Three-index conditions on a few orbitals: pentalene (C₈H₆), (10e, 10o)

The model geometry is planar C2h, with these bond lengths in Å: C1–C2, C5–C6 1.35; C1–C8, C4–C5 1.47; C2–C3, C6–C7 1.46; C3–C4, C7–C8 1.35; C3–C7 1.46; C1–H1, C5–H4 1.08; C2–H2, C6–H5 1.07; C4–H3, C8–H6 1.08. Angles: C4–C3–C2 145°, C7–C3–C2 107°, H2–C2–C3 125°, H3–C4–C3 129°, H1–C1–C2 127°. H is the Coulomb Hamiltonian of 10 electrons in the 10 natural orbitals of a ¹Ag CASSCF/6-31G solution, with 22 inner orbitals (11 ag, 11 bu) kept full. This finite model is defined by its integrals in double precision, and its lower bounds say nothing about the continuum.

Orbitals (C2h labels; main atomic weights):
1 (ag): σ(C3–C7); C3/C7 2p 80%, C3/C7 2s 16%
2 (au): π(C–C); C3/C7 2p 43%, C4/C8 2p 24%, C2/C6 2p 17%
3 (bg): π(C1–C2, C5–C6); C2/C6 2p 48%, C1/C5 2p 45%
4 (bg): π(C3–C4, C7–C8); C4/C8 2p 59%, C3/C7 2p 32%
5 (au): mixed π; C1/C5 2p 36%, C2/C6 2p 30%, C3/C7 2p 23%
6 (au): mixed π; C4/C8 2p 39%, C2/C6 2p 24%, C1/C5 2p 19%
7 (bg): π*(C–C); C1/C5 2p 51%, C2/C6 2p 35%
8 (au): π*(C–C); C1/C2/C5/C6 2p 57%, C4/C8 2p 27%
9 (bg): π*(C–C); C3/C7 2p 65%, C4/C8 2p 24%
10 (bu): σ*(C3–C7); C3/C7 2p 66%, C3/C7 2s 30%

The determinant Φ with occupations |2222200000⟩ lies at −306.2234 hartree. E is H's lowest singlet eigenvalue, in millihartree (mEh) from there, and −E will be called the correlation energy. On which orbitals must T1 and T2′ be imposed to mend the DQG lower bound?

Energy bounds are rounded outwards (lower ones down, upper ones up). The gaps and percentages that follow come from the printed numbers.

⟨H⟩ is linear in the one- and two-electron density matrices (the moments), so its minimum under conditions that every state obeys is a lower bound, here certified in interval arithmetic. The minimizing moments are called the optimum. With annihilators a, occupations n = a†a and their total N, ⟨B†B⟩ ≥ 0 for any linear combination B of monomials aa (D), a†a† (Q) or a†a (G). For aaa (T1) or a†aa (T2), the three-electron terms cancel in ⟨B†B + BB†⟩ ≥ 0. T2′ is ⟨B†B + CC†⟩ ≥ 0, where C is of type a†aa and B adds single annihilators to it. The moments are spin-invariant, and obey the sum rules ⟨X(N − 10)⟩ = ⟨XS_z⟩ = 0 for X = 1 or a†a.

Full CI (5,048 ¹Ag functions) gives a state Ψ with the leading weights |2222200000⟩ 0.792, |2212111000⟩ 0.024, |2220220000⟩ 0.024, |2222020000⟩ 0.022, |2221110010⟩ 0.015, |2122110100⟩ 0.010 and occupations 1.980, 1.945, 1.912, 1.872, 1.843, 0.207, 0.090, 0.067, 0.064, 0.020. Ψ proves E ≤ −149.615 and is numerically exact, so a lower bound's gap to that is its own slack. DQG gives E ≥ −176.2 in 0.5 s, a gap of 26.585 mEh, or 18% of the correlation energy.

Restricted to k orbitals, T1 and T2′ are matrices with one row for each operator, or k(2k² − k + 1) spin-adapted rows. The DQG optimum, with (uncertified) occupations 1.973, 1.940, 1.906, 1.849, 1.741, 0.315, 0.102, 0.074, 0.073, 0.026, violates them by over 10⁻⁵ on 5 of the 45 pairs, 56 of the 120 triples and 181 of the 210 quadruples of orbitals. An eigenvalue is the least value of a condition's mean square over B with coefficients of norm 1. Each line below adds the conditions on one of the most violated sets to DQG, or on all sets of a size at once, as separate matrices.
orbitals | rows | lowest eigenvalue | E ≥ | DQG gap closed
{7,8} | 14 | −0.0050 | −176.2 | 0%
{1,9} | 14 | −0.0024 | −176.2 | 0%
{6,7,8} | 48 | −0.012 | −175.8 | 1.5%
{2,3,5} | 48 | −0.010 | −176.0 | 0.8%
{3,4,7} | 48 | −0.0087 | −176.1 | 0.4%
{3,4,7,9} | 116 | −0.018 | −175.5 | 2.6%
{6,7,8,9} | 116 | −0.013 | −175.3 | 3.4%
{4,6,7,8} | 116 | −0.013 | −175.5 | 2.6%
{5,6,7,8} | 116 | −0.012 | −175.5 | 2.6%
all pairs | 630 | – | −176.2 | 0%
all triples | 5760 | – | −175.1 | 4.1%

Now grow the best of those quadruples, 6 [mixed π] and 7, 8, 9 [π*(C–C)], by adding each time the orbital that exposes the lowest eigenvalue. The DQG optimum violates T2′ on the set. Take B₁ = a†₈↓a₇↑a₆↑ and B₂ = a†₇↓a₈↑a₆↑ (braces are anticommutators).
rounded mean of | Ψ | DQG
{B₁†, B₁} = n₆↑n₇↑(1−n₈↓) + (1−n₆↑)(1−n₇↑)n₈↓ = n₈↓ + n₆↑n₇↑ − n₆↑n₈↓ − n₇↑n₈↓ | 0.013 | 0.003
{B₂†, B₂} = n₆↑(1−n₇↓)n₈↑ + (1−n₆↑)n₇↓(1−n₈↑) | 0.019 | 0.000
{B₁†, B₂} = −[n₆↑ + (1−n₆↑)]a†₇↑a†₇↓a₈↓a₈↑ = −a†₇↑a†₇↓a₈↓a₈↑ | −0.008 | −0.012
In the last column B₂ has a mean square of about zero, which by Cauchy–Schwarz leaves no room for such a cross term. For B = B₁ + B₂, ⟨B†B + BB†⟩ = 0.003 + 0.000 − 2×0.012 = −0.021, against 0.016 in Ψ. With 116 rows on {6,7,8,9} (0.5 s), E ≥ −175.3: 3.4% of the DQG gap is closed.

Adding orbital 1, 2, 3, 4, 5 or 10 would expose an eigenvalue of −0.0038, −0.0045, −0.0037, −0.0056, −0.0083 or −0.00061, so 5 [mixed π] is next. The previous optimum violates T2′ on the enlarged set. Take B₁ = a†₅↓a₆↑a₅↑, B₂ = a†₇↓a₇↑a₆↑ and B₃ = a†₈↓a₈↑a₆↑.
rounded mean of | Ψ | optimum
{B₁†, B₁} = n₅↑(1−n₅↓)n₆↑ + (1−n₅↑)n₅↓(1−n₆↑) = n₅↓ − n₅↑n₅↓ + n₅↑n₆↑ − n₅↓n₆↑ | 0.0461 | 0.0581
{B₂†, B₂} = n₆↑n₇↑(1−n₇↓) + (1−n₆↑)(1−n₇↑)n₇↓ | 0.0123 | 0.0099
{B₃†, B₃} = n₆↑n₈↑(1−n₈↓) + (1−n₆↑)(1−n₈↑)n₈↓ | 0.0136 | 0.0098
{B₁†, B₂} = −[n₆↑ + (1−n₆↑)]a†₅↑a†₇↓a₇↑a₅↓ = −a†₅↑a†₇↓a₇↑a₅↓ | 0.0045 | 0.0097
{B₁†, B₃} = −[n₆↑ + (1−n₆↑)]a†₅↑a†₈↓a₈↑a₅↓ = −a†₅↑a†₈↓a₈↑a₅↓ | 0.0043 | 0.0077
{B₂†, B₃} = [n₆↑ + (1−n₆↑)]a†₇↑a†₈↓a₈↑a₇↓ = a†₇↑a†₈↓a₈↑a₇↓ | −0.0078 | −0.0083
For B = B₁ − 3B₂ − 3B₃, the last column gives ⟨B†B + BB†⟩ = 0.0581 + 9×0.0099 + 9×0.0098 − 6×0.0097 − 6×0.0077 − 18×0.0083 = −0.0184, against 0.0860 in Ψ. With 230 rows on {5,6,7,8,9} (0.7 s), E ≥ −174.7: 5.6% of the DQG gap is closed.

Adding orbital 1, 2, 3, 4 or 10 would expose an eigenvalue of −0.0035, −0.0076, −0.0092, −0.018 or −0.0014, so 4 [π(C3–C4, C7–C8)] is next. The previous optimum violates T1 on the enlarged set. Take B₁ = a₉↑a₈↑a₄↑ and B₂ = a₉↑a₆↑a₄↑.
rounded mean of | Ψ | optimum
{B₁†, B₁} = n₄↑n₈↑n₉↑ + (1−n₄↑)(1−n₈↑)(1−n₉↑) = 1 − n₄↑ − n₈↑ − n₉↑ + n₄↑n₈↑ + n₄↑n₉↑ + n₈↑n₉↑ | 0.0400 | 0.0412
{B₂†, B₂} = n₄↑n₆↑n₉↑ + (1−n₄↑)(1−n₆↑)(1−n₉↑) | 0.0100 | 0.0027
{B₁†, B₂} = [n₄↑n₉↑ − (1−n₄↑)(1−n₉↑)]a†₈↑a₆↑ = −(1 − n₄↑ − n₉↑)a†₈↑a₆↑ | 0.0154 | 0.0128
In the last column the cross term's size exceeds the Cauchy–Schwarz limit √(0.0412×0.0027) = 0.0105. For B = B₁ − 3B₂, ⟨B†B + BB†⟩ = 0.0412 + 9×0.0027 − 6×0.0128 = −0.0113, against 0.0376 in Ψ.
The previous optimum violates T2′ on the enlarged set. Take B₁ = a†₅↓a₈↑a₄↑, B₂ = a†₈↓a₈↑a₇↑, B₃ = a†₈↓a₇↑a₆↑ and B₄ = a†₇↓a₈↑a₆↑, with {B₁†, B₃} = 0.
rounded mean of | Ψ | optimum
{B₁†, B₁} = n₄↑(1−n₅↓)n₈↑ + (1−n₄↑)n₅↓(1−n₈↑) = n₅↓ − n₄↑n₅↓ + n₄↑n₈↑ − n₅↓n₈↑ | 0.0489 | 0.0449
{B₂†, B₂} = n₇↑n₈↑(1−n₈↓) + (1−n₇↑)(1−n₈↑)n₈↓ | 0.0184 | 0.0153
{B₃†, B₃} = n₆↑n₇↑(1−n₈↓) + (1−n₆↑)(1−n₇↑)n₈↓ | 0.0132 | 0.0136
{B₄†, B₄} = n₆↑(1−n₇↓)n₈↑ + (1−n₆↑)n₇↓(1−n₈↑) | 0.0189 | 0.0123
{B₁†, B₂} = [n₈↑ + (1−n₈↑)]a†₄↑a†₈↓a₇↑a₅↓ = a†₄↑a†₈↓a₇↑a₅↓ | 0.0017 | 0.0016
{B₁†, B₄} = [n₈↑ + (1−n₈↑)]a†₄↑a†₇↓a₆↑a₅↓ = a†₄↑a†₇↓a₆↑a₅↓ | −0.0049 | −0.0172
{B₂†, B₃} = −[n₇↑(1−n₈↓) − (1−n₇↑)n₈↓]a†₈↑a₆↑ = −(n₇↑ − n₈↓)a†₈↑a₆↑ | 0.0012 | −0.0013
{B₂†, B₄} = −[n₈↑ + (1−n₈↑)]a†₇↑a†₇↓a₈↓a₆↑ = −a†₇↑a†₇↓a₈↓a₆↑ | −0.0081 | −0.0050
{B₃†, B₄} = −[n₆↑ + (1−n₆↑)]a†₇↑a†₇↓a₈↓a₈↑ = −a†₇↑a†₇↓a₈↓a₈↑ | −0.0082 | −0.0092
For B = B₁ + B₂ + 2B₃ + 3B₄, the last column gives ⟨B†B + BB†⟩ = 0.0449 + 0.0153 + 4×0.0136 + 9×0.0123 + 2×0.0016 − 6×0.0172 − 4×0.0013 − 6×0.0050 − 12×0.0092 = −0.0203, against 0.1220 in Ψ. With 402 rows on {4,5,6,7,8,9} (1 s), E ≥ −172.6: 14% of the DQG gap is closed.

Adding orbital 1, 2, 3 or 10 would expose an eigenvalue of −0.0057, −0.016, −0.024 or −0.0015, so 3 [π(C1–C2, C5–C6)] is next. The previous optimum violates T1 on the enlarged set. Take B₁ = a₉↑a₅↑a₃↑ and B₂ = a₇↑a₅↑a₃↑.
rounded mean of | Ψ | optimum
{B₁†, B₁} = n₃↑n₅↑n₉↑ + (1−n₃↑)(1−n₅↑)(1−n₉↑) = 1 − n₃↑ − n₅↑ − n₉↑ + n₃↑n₅↑ + n₃↑n₉↑ + n₅↑n₉↑ | 0.0201 | 0.0131
{B₂†, B₂} = n₃↑n₅↑n₇↑ + (1−n₃↑)(1−n₅↑)(1−n₇↑) | 0.0064 | −0.0002
{B₁†, B₂} = [n₃↑n₅↑ − (1−n₃↑)(1−n₅↑)]a†₉↑a₇↑ = −(1 − n₃↑ − n₅↑)a†₉↑a₇↑ | −0.0052 | −0.0039
The last column's −0.0002 for B₂ is already impossible, and the cross term makes it worse. For B = B₁ + 3B₂, ⟨B†B + BB†⟩ = 0.0131 − 9×0.0002 − 6×0.0039 = −0.0121, against 0.0465 in Ψ. With 644 rows on {3,4,5,6,7,8,9} (2.1 s), E ≥ −168.06: 31% of the DQG gap is closed.

Adding orbital 1, 2 or 10 would expose an eigenvalue of −0.0088, −0.021 or −0.0039, so 2 [π(C–C)] is next. The previous optimum violates T1 on the enlarged set. Take B₁ = a₇↑a₆↑a₃↑, B₂ = a₉↑a₆↑a₄↑ and B₃ = a₈↑a₆↑a₂↑.
rounded mean of | Ψ | optimum
{B₁†, B₁} = n₃↑n₆↑n₇↑ + (1−n₃↑)(1−n₆↑)(1−n₇↑) = 1 − n₃↑ − n₆↑ − n₇↑ + n₃↑n₆↑ + n₃↑n₇↑ + n₆↑n₇↑ | 0.0101 | 0.0131
{B₂†, B₂} = n₄↑n₆↑n₉↑ + (1−n₄↑)(1−n₆↑)(1−n₉↑) | 0.0100 | 0.0097
{B₃†, B₃} = n₂↑n₆↑n₈↑ + (1−n₂↑)(1−n₆↑)(1−n₈↑) | 0.0114 | 0.0064
{B₁†, B₂} = [n₆↑ + (1−n₆↑)]a†₃↑a†₇↑a₉↑a₄↑ = a†₃↑a†₇↑a₉↑a₄↑ | 0.0000 | 0.0009
{B₁†, B₃} = [n₆↑ + (1−n₆↑)]a†₃↑a†₇↑a₈↑a₂↑ = a†₃↑a†₇↑a₈↑a₂↑ | −0.0050 | −0.0070
{B₂†, B₃} = [n₆↑ + (1−n₆↑)]a†₄↑a†₉↑a₈↑a₂↑ = a†₄↑a†₉↑a₈↑a₂↑ | 0.0058 | 0.0069
For B = B₁ − B₂ + 2B₃, the last column gives ⟨B†B + BB†⟩ = 0.0131 + 0.0097 + 4×0.0064 − 2×0.0009 − 4×0.0070 − 4×0.0069 = −0.0090, against 0.0225 in Ψ.
The previous optimum violates T2′ on the enlarged set. Take B₁ = a†₅↓a₅↑a₃↑, B₂ = a†₃↓a₅↑a₂↑ and B₃ = a†₂↓a₅↑a₃↑.
rounded mean of | Ψ | optimum
{B₁†, B₁} = n₃↑n₅↑(1−n₅↓) + (1−n₃↑)(1−n₅↑)n₅↓ = n₅↓ + n₃↑n₅↑ − n₃↑n₅↓ − n₅↑n₅↓ | 0.0219 | 0.0292
{B₂†, B₂} = n₂↑(1−n₃↓)n₅↑ + (1−n₂↑)n₃↓(1−n₅↑) | 0.0194 | 0.0165
{B₃†, B₃} = (1−n₂↓)n₃↑n₅↑ + n₂↓(1−n₃↑)(1−n₅↑) | 0.0164 | 0.0098
{B₁†, B₂} = −[n₅↑ + (1−n₅↑)]a†₃↑a†₃↓a₅↓a₂↑ = −a†₃↑a†₃↓a₅↓a₂↑ | −0.0074 | −0.0091
{B₁†, B₃} = −[n₃↑n₅↑ − (1−n₃↑)(1−n₅↑)]a†₂↓a₅↓ = (1 − n₃↑ − n₅↑)a†₂↓a₅↓ | −0.0115 | −0.0135
{B₂†, B₃} = −[n₅↑ + (1−n₅↑)]a†₂↑a†₂↓a₃↓a₃↑ = −a†₂↑a†₂↓a₃↓a₃↑ | −0.0043 | −0.0073
For B = B₁ + B₂ + 2B₃, the last column gives ⟨B†B + BB†⟩ = 0.0292 + 0.0165 + 4×0.0098 − 2×0.0091 − 4×0.0135 − 4×0.0073 = −0.0165, against 0.0289 in Ψ. With 968 rows on {2,3,4,5,6,7,8,9} (5.6 s), E ≥ −158.45: 67% of the DQG gap is closed.

Adding orbital 1 or 10 would expose an eigenvalue of −0.0093 or −0.0067, so 1 [σ(C3–C7)] is next. With 1,386 rows on {1,2,3,4,5,6,7,8,9} (6.2 s), E ≥ −156.32: 75% of the DQG gap is closed.

Orbital 10 [σ*(C3–C7)] comes last. With 1,910 rows on {1,2,3,4,5,6,7,8,9,10} (11 s), E ≥ −150.894: 95% of the DQG gap is closed, and 1.279 mEh (0.85% of the correlation energy) is left.

Leaving one orbital out loses part of the full gain, from DQG to T1 and T2′ on all orbitals:
orbital | occupation in Ψ | E ≥ | share of the full gain lost
1 [σ(C3–C7)] | 1.980 | −156.75 | 23%
2 [π(C–C)] | 1.945 | −163.53 | 50%
3 [π(C1–C2, C5–C6)] | 1.912 | −161.26 | 41%
4 [π(C3–C4, C7–C8)] | 1.872 | −164.65 | 54%
5 [mixed π] | 1.843 | −164.08 | 52%
6 [mixed π] | 0.207 | −164.13 | 52%
7 [π*(C–C)] | 0.090 | −161.64 | 42%
8 [π*(C–C)] | 0.067 | −163.58 | 50%
9 [π*(C–C)] | 0.064 | −163.70 | 51%
10 [σ*(C3–C7)] | 0.020 | −156.32 | 21%

So 8 of the 10 orbitals, with 51% of the rows, bring 70% of what all 10 gain.